Magnetization steps of spins 3/2 on a tetrahedron inside an eight-membered ring

All 12 sites have spin s = 3/2. H = Σ J Sᵢ·Sⱼ over 26 bonds:
J = 2 on 1–2, 1–3, 1–4, 2–3, 2–4, 3–4, 5–6, 5–12, 6–7, 7–8, 8–9, 9–10, 10–11, 11–12
J = 1 on 1–5, 1–6, 1–12, 2–6, 2–7, 2–8, 3–8, 3–9, 3–10, 4–10, 4–11, 4–12
Bound the lowest energy E(S) of each total spin. With M the total Sᶻ, which M are provably the ground state's in H − hM?

Bounds on E(S) are rounded outwards (lower ones down, upper ones up), and the largest ε is rounded up. Gaps, steps and percentages come from the printed numbers.

The polarized state has E(18) = 14×4.5 + 12×2.25 = 90. A magnon Σ uᵢS⁻ᵢ lowers this by ε if εuᵢ = Σⱼ J sⱼ(uᵢ − uⱼ). Here Σⱼ J sⱼ is 13.5 on {1,2,3,4}, 7.5 on {5,7,9,11} and 9 on {6,8,10,12}, which leads to ε(ε − 9)(ε² − 21ε + 189/2)(ε² − 24ε + 243/2)(ε³ − 33ε² + 315ε − 2943/4)² = 0. The largest ε is the top root of ε³ − 33ε² + 315ε − 2943/4, just under 17.0774 (2-fold). With each spin split into 2s spins 1/2, magnons are bosons whose hard cores and SᶻSᶻ repulsion (J > 0) only raise the energy, so E(18 − k) ≥ 90 − 17.0774k, and ε is the saturation field.

For S = 3, split H − 1.5M into solvable pieces and their symmetry images, whose minima add up to a lower bound. S(A) sums the spins on the sites A, and a ⊗ b → c gives the sizes of two spins and of their sum. M′ is a piece's own M:
  S₅·S(6,12) is least at 3/2 ⊗ 3 → 3/2: −6; likewise S₇·S(6,8), S₉·S(8,10) and S₁₁·S(10,12)
  0.5 S₆·S(1,2,5,7) is least at 3/2 ⊗ 6 → 9/2: 0.5×(−10.5) = −5.25; likewise S₈·S(2,3,7,9), S₁₀·S(3,4,9,11) and S₁₂·S(1,4,5,11)
  0.25 S(1,5,6)² − 0.75M′ is least at spin 1/2: 0.25×0.75 − 0.75×(1/2) = −0.1875 [8 images]
  S(1,2,3,4)² is least at spin 0: 0
Bonds in several pieces get their full J: 2×0.5 = 1 on 1–5, 1–6; 1 + 2×0.5 = 2 on 5–6 (and bonds equivalent by symmetry). The pieces' fields total 2×0.75 = 1.5 on every site. Subtract the squares' s(s+1) terms, 37.5. The sum is −4×6 − 4×5.25 − 8×0.1875 − 37.5 = −84, so at M = S, E(S) ≥ −84 + 1.5S.

A moment bound minimizes ⟨H⟩ requiring only ⟨O†O⟩ ≥ 0 for spin polynomials O of a given degree, and that S² acts as S(S+1) in the moments used. From degree 2 it also uses two facts about a sector's lowest state: ⟨[H, Sᵢ·Sⱼ×Sₖ]⟩ = 0, and ⟨[O, [H, O]]⟩ ≥ 0 for O = Σ c Sᵢ·Sⱼ. At S = 3 the sizes are 13 (<0.1 s) and 330 (0.4 s) moments. Certified bounds on E(S), with the pieces retuned for each S:
S | multiplets | magnons ≥ | pieces ≥ | degree 1 ≥ | degree 2 ≥ | trial ≤
17 | 11 | 72.92 | 71.52 | 48.45 | 72.80 | 72.93
16 | 66 | 55.84 | 54.56 | 34.12 | 57.35 | 57.66
15 | 286 | 38.76 | 38.00 | 20.64 | 43.13 | 44.11
14 | 989 | 21.69 | 22.93 | 8.00 | 29.82 | 31.22
13 | 2871 | 4.61 | 9.16 | −3.80 | 17.39 | 18.91
12 | 7216 | −12.47 | −4.50 | −14.76 | 5.82 | 7.46
11 | 16,016 | −29.55 | −17.08 | −24.87 | −4.89 | −3.08
10 | 31,812 | −46.62 | −28.58 | −34.14 | −14.74 | −12.71
9 | 57,068 | −63.70 | −38.43 | −42.57 | −23.72 | −21.68
8 | 93,016 | −80.78 | −48.00 | −50.15 | −31.83 | −29.86
7 | 138,216 | −97.86 | −56.60 | −56.89 | −39.05 | −37.07
6 | 187,396 | −114.93 | −64.80 | −62.79 | −45.38 | −43.31
5 | 231,308 | −132.01 | −71.30 | −67.85 | −50.79 | −48.69
4 | 258,192 | −149.09 | −76.00 | −72.06 | −55.28 | −53.30
3 | 256,816 | −166.17 | −79.50 | −75.43 | −58.84 | −57.02
2 | 220,286 | −183.24 | −81.00 | −77.96 | −61.46 | −59.93
1 | 149,226 | −200.32 | −81.00 | −79.33 | −63.10 | −61.95
0 | 52,844 | −217.40 | −81.00 | −78.21 | −63.30 | −62.20

Relative to the spectrum's width, about 90 + 62.2 = 152.2, the worst gaps to the trial energies are 102% for magnons (at S = 0), 15% for pieces (at S = 4), 16% for degree 1 (at S = 17) and 1.4% for degree 2 (at S = 5).

M = S is lowest wherever its trial energy − hS is below the lower bound − hS′ of every other spin S′. That proves these steps below saturation:
  M = 16 between h = 57.66 − 43.13 = 14.53 and 72.92 − 57.66 = 15.26
  M = 17 between h = 72.93 − 57.35 = 15.58 and 90 − 72.93 = 17.07
The widest of these, at 17/18 of the full M, spans 8.7% of the saturation field. The table leaves M = 0, 1, 2, 3, 4, 5, 6, 7, 8, 9, 10, 11, 12, 13, 14 and 15 undecided.